Certifying the spin gap of a C₁₂H₁₂ non-Kekulé diradical with one pentagon in the Hubbard model

The molecule is C₁₂H₁₂, with the SMILES [CH2]C([CH2])=C1C(=C)C=CC1=CC=C. Its 12 carbons, numbered in that order, have one π orbital each, and the 12 bonds are 1–2–3, 4–5–6, 7–8–9–10–11–12, 2–4, 4–9 and 5–7. The Hamiltonian is H = −t Σ hᵢⱼ + U Σ nᵢ↑nᵢ↓, where hᵢⱼ = Σσ (c†ᵢσ cⱼσ + h.c.) hops along a bond. Here t = 1 and U = 3, so energies are in units of t.

For 12 π electrons in this finite lattice model, E(S) is the lowest energy with total spin S. Which spin lies lowest, and by how much?

Bounds are rounded outwards (lower ones down, upper ones up). Gaps and ratios come from the rounded numbers.

The Hückel levels are −2.3730, −1.6297, −1.5040, −1, −0.5936, 0 (twice), 0.3623, 1.1749, 1.4817, 1.8636 and 2.2177, so 12 free electrons leave an open shell, with two in the two orbitals at 0. That level is spanned by |1⟩ − |3⟩ and |1⟩ − |4⟩ + |6⟩ + |10⟩ − |12⟩. The odd ring on atoms 4, 5, 7, 8 and 9 puts the graph outside Lieb's theorem. The table has the first four of the seven possible spins.

S | multiplets | free electrons | E(S) ≤ (Lanczos vector)
0 | 226,512 | −14.20 | −7.670
1 | 382,239 | −14.20 | −7.819
2 | 196,625 | −13.24 | −7.364
3 | 44,044 | −11.07 | −6.090

The trial states suggest Δ = E(0) − E(1) ≈ 0.149, but a positive lower bound on Δ needs a lower bound on E(0) above −7.819. We minimize ⟨H⟩ over moments for which ⟨A†B⟩ is a positive semidefinite matrix, and verify the dual solution in interval arithmetic. The sector enters as ⟨A†Z⟩ = 0 for Z = Σnᵢ − 12 and the total Sᶻ − S and S⁺, which annihilate a multiplet's top state. Moments are averaged over the symmetry (1↔3). Rung 0 draws A and B from 1, cᵢσ, nᵢ, nᵢ↑nᵢ↓, cᵢ↑cᵢ↓ and the spins Sᵢ, and each later rung adds a family, all together with adjoints, spin-rotated images and i ↔ j.

rung | added | moments | seconds | E(0) ≥ | E(1) ≥ | Δ ≥ | Δ ≤
0 | – | 413 and 758 | 0.8 | −14.160 | −14.159 | −6.341 | 6.489
1 | nᵢ↓cᵢ↑ on the 12 atoms | 580 and 1092 | 1.3 | −8.900 | −8.675 | −1.081 | 1.005
2 | Sᶻᵢcⱼ↑ + S⁻ᵢcⱼ↓ on the 12 bonds | 1189 and 2353 | 9.4 | −8.251 | −8.167 | −0.432 | 0.497
3 | nᵢcⱼ↑ on the 12 bonds | 2140 and 4284 | 43 | −8.219 | −8.140 | −0.400 | 0.470

No rung proves Δ > 0: the last leaves 0.549 between the bounds on E(0), which is 3.7 times the expected gap. The differences of each rung's two lower bounds, −0.225, −0.084 and −0.079 from rung 1 on, are only estimates, and rungs 1, 2 and 3 have the sign opposite to the trial states'.

Fixing Sᶻ = 0 alone could never prove this order, since the triplet has such a component too. At rung 1 the bound with no condition on the spin is −8.900, against −8.900 for S = 0.

Some uncertified moments at rung 3, beside the symmetry-averaged trial states', are:

moment | S = 0, optimum | S = 0, trial | S = 1, optimum | S = 1, trial
⟨Sᶻ₁⟩ | 0.000 | 0.000 | 0.304 | 0.347
⟨Sᶻ₂⟩ | 0.000 | 0.000 | −0.084 | −0.120
⟨Sᶻ₄⟩ | 0.000 | 0.000 | 0.149 | 0.207
⟨Sᶻ₅⟩ | 0.000 | 0.000 | −0.029 | −0.059
⟨Sᶻ₆⟩ | 0.000 | 0.000 | 0.142 | 0.145
⟨Sᶻ₇⟩ | 0.000 | 0.000 | 0.026 | −0.018
⟨Sᶻ₈⟩ | 0.000 | 0.000 | 0.020 | 0.004
⟨Sᶻ₉⟩ | 0.000 | 0.000 | −0.017 | −0.077
⟨h₁₂⟩ | 1.044 | 1.141 | 1.042 | 1.062
⟨h₂₄⟩ | 0.865 | 0.523 | 0.868 | 0.809
⟨h₄₅⟩ | 0.857 | 0.826 | 0.843 | 0.787
⟨h₄₉⟩ | 0.939 | 1.149 | 0.896 | 0.916
⟨h₅₆⟩ | 1.223 | 1.309 | 1.204 | 1.323
⟨h₅₇⟩ | 0.810 | 0.660 | 0.843 | 0.705
⟨h₇₈⟩ | 1.328 | 1.446 | 1.278 | 1.411
⟨h₈₉⟩ | 0.832 | 0.681 | 0.871 | 0.728
electrons per orbital at −1.0000 | 1.790 | 1.751 | 1.787 | 1.779
electrons per orbital at −0.5936 | 1.698 | 1.771 | 1.621 | 1.728
electrons per orbital at 0.0000 | 0.999 | 0.996 | 1.000 | 1.002
electrons per orbital at 0.3623 | 0.347 | 0.315 | 0.416 | 0.312

For other values of U the first rungs give these lower bounds on Δ.

U | E(1) ≤ | E(0) ≤ | difference | rung 1 | rung 2
1 | −11.620 | −11.535 | 0.085 | −0.359 | −0.145
2 | −9.498 | −9.368 | 0.130 | −0.759 | −0.306
4 | −6.528 | −6.380 | 0.148 | −1.281 | −0.500
8 | −3.737 | −3.633 | 0.104 | −1.333 | −0.448
16 | −1.946 | −1.890 | 0.056 | −0.902 | −0.250